Quantum bond vibrations in a C₁₈H₁₂ skeleton with one four-membered ring, two six-membered rings and one eight-membered ring

In a Su–Schrieffer–Heeger model without Coulomb terms, 18 π electrons in all, each of spin ½, move on 18 carbon atoms, bonded along 1–2–3–4–5–6–7–8–9–10–1, 3–10, 5–14–13–12–11–6, 12–18–17–16–15–13. The one-electron matrix h has −t on each of the 21 bonds, and each t is the coordinate of its own untruncated oscillator, with the potential (t − 1)²/κ and the quantum ω. In units of an unstrained bond's hopping, κ = 0.8 and ω = 0.1. Enclose the ground energy E, counted from the free oscillators' zero-point energy.

Bounds are rounded outwards (lower ones down, upper ones up), and both terms of a bond's energy are rounded so as to lower it. The tables' gaps come from the printed numbers.

At t = 1, det(x + h) = x¹⁸ − 21x¹⁶ + 178x¹⁴ − 788x¹² + 1974x¹⁰ − 2835x⁸ + 2253x⁶ − 903x⁴ + 155x² − 9. The occupied Hückel levels are −2.448, −2.256, −1.854, −1.582, −1.282, −1.179, −0.789, −0.443, −0.351, which give −24.368. A Lewis structure that doubles 1–2, 3–4, 5–14, 6–11, 7–8, 9–10, 12–18, 13–15, 16–17, at t = 1.8, gives E ≤ −9·2.8 = −25.2.

At any geometry the electrons' energy is at least −tr|X|, with X = h − μ, and tr|X| ≤ tr(A + XA⁻¹X)/2 for every matrix A > 0. That is quadratic in the t's, so H lies above a set of softened harmonic oscillators. For μ = 0 and a diagonal A, each atom adds −A/2. A bond gains −ct², with c the mean of 1/A on its two atoms, and its ground energy is −c/(1 − κc) + (ω/2)(√(1 − κc) − 1).
A = 2.3, as in McClelland's bound, gives E ≥ −18·1.15 − 21(0.6667 + 0.0097) = −34.9044. Better, take A = 2.2 on the twelve atoms with two bonds and 2.6 on the six atoms with three bonds:
six bonds of type 2–2: c = 5/11, 1 − κc = 7/11, energy −0.7143 − 0.0102
twelve bonds of type 2–3: c = 60/143, 1 − κc = 95/143, energy −0.6316 − 0.0093
three bonds of type 3–3: c = 5/13, 1 − κc = 9/13, energy −0.5556 − 0.0084
So E ≥ −(12·2.2 + 6·2.6)/2 − 6·0.7245 − 12·0.6409 − 3·0.564 = −34.7298.

From above, relaxing the bonds to t = 1 + κp, with p the bond order, moves the levels to −3.54, −3.23, −2.70, −2.39, −1.92, −1.72, −1.24, −0.83, −0.72, at an elastic cost of 6.161. From the unrounded levels, that determinant gives E ≤ −30.403, and mixing in states with one phonon and one electron–hole pair gives E ≤ −30.478 (20 ms). The unrounded levels' HOMO–LUMO gap goes from 0.701 to 1.435. The tables give upper minus lower bound relative to the upper bound's gain over Hückel, here 6.110. The choice A = |X|, with μ at the Fermi level, makes the inequality exact at one geometry. At the relaxed one its diagonal is 1.84, 1.83, 2.15, 1.90, 2.27, 2.27, 1.91, 1.97, 1.93, 2.12, 1.89, 2.31, 2.31, 1.89, 1.97, 2.02, 2.02, 1.97. The first two rows are worked above, and each later bound is a separate certificate with a full matrix A.
A | E ≥ | gap
a number | −34.9044 | 72%
by number of bonds | −34.7298 | 70%
|X| with every t ≈ 1.46 | no bound: the oscillators are unstable | undefined
|X| at the relaxed geometry | −30.734 | 4.2%
optimized (7 ms) | −30.729 | 4.1%

At the relaxed geometry the comparison potential touches the true one and is convex, so for classical nuclei that geometry is the global minimum (to 10⁻⁶ in energy). The optimized A leaves frequencies of 0.42 to 0.84 times ω. Against the determinant it loses 0.326, 1.4% of that in the potential's minimum and 98.6% in zero-point energy, while the phonon admixture gains 0.075. Uncertified:
bonds | Hückel p | relaxed t | mean t in the lower bound
1–2 | 0.68 | 1.65 | 1.63
1–10 | 0.49 | 1.30 | 1.31
2–3 | 0.48 | 1.30 | 1.30
3–4 | 0.77 | 1.68 | 1.66
3–10 | 0.25 | 1.17 | 1.18
4–5 | 0.46 | 1.30 | 1.31
5–6 | 0.48 | 1.39 | 1.38
5–14 | 0.66 | 1.57 | 1.56
6–7 | 0.47 | 1.30 | 1.31
6–11 | 0.66 | 1.57 | 1.55
7–8 | 0.76 | 1.68 | 1.65
8–9 | 0.53 | 1.33 | 1.35
9–10 | 0.74 | 1.66 | 1.64
11–12, 12–18, 13–14, 13–15 | 0.56 | 1.43 | 1.43
12–13 | 0.50 | 1.43 | 1.42
15–16, 17–18 | 0.72 | 1.60 | 1.59
16–17 | 0.60 | 1.45 | 1.45

one change | range of relaxed t | E ≥, relaxed A | E ≥, optimized A | E ≤ | gap
ω = 0.03 | as above | −30.503 | −30.502 | −30.426 | 1.3%
ω = 0.3 | as above | −31.394 | −31.354 | −30.606 | 12%
ω = 0.5 | as above | −32.054 | −31.950 | −30.715 | 19%
ω = 1 | as above | −33.703 | −33.341 | −30.932 | 37%
κ = 0.1 | 1.02 to 1.08 | −25.165 | −25.165 | −25.123 | 5.6%
κ = 0.2 | 1.05 to 1.16 | −25.960 | −25.959 | −25.880 | 5.2%
κ = 0.3 | 1.07 to 1.24 | −26.754 | −26.753 | −26.640 | 5.0%
κ = 1.2 | 1.24 to 2.06 | −33.944 | −33.938 | −33.607 | 3.6%
κ = 1.5 | 1.30 to 2.35 | −36.373 | −36.366 | −35.986 | 3.3%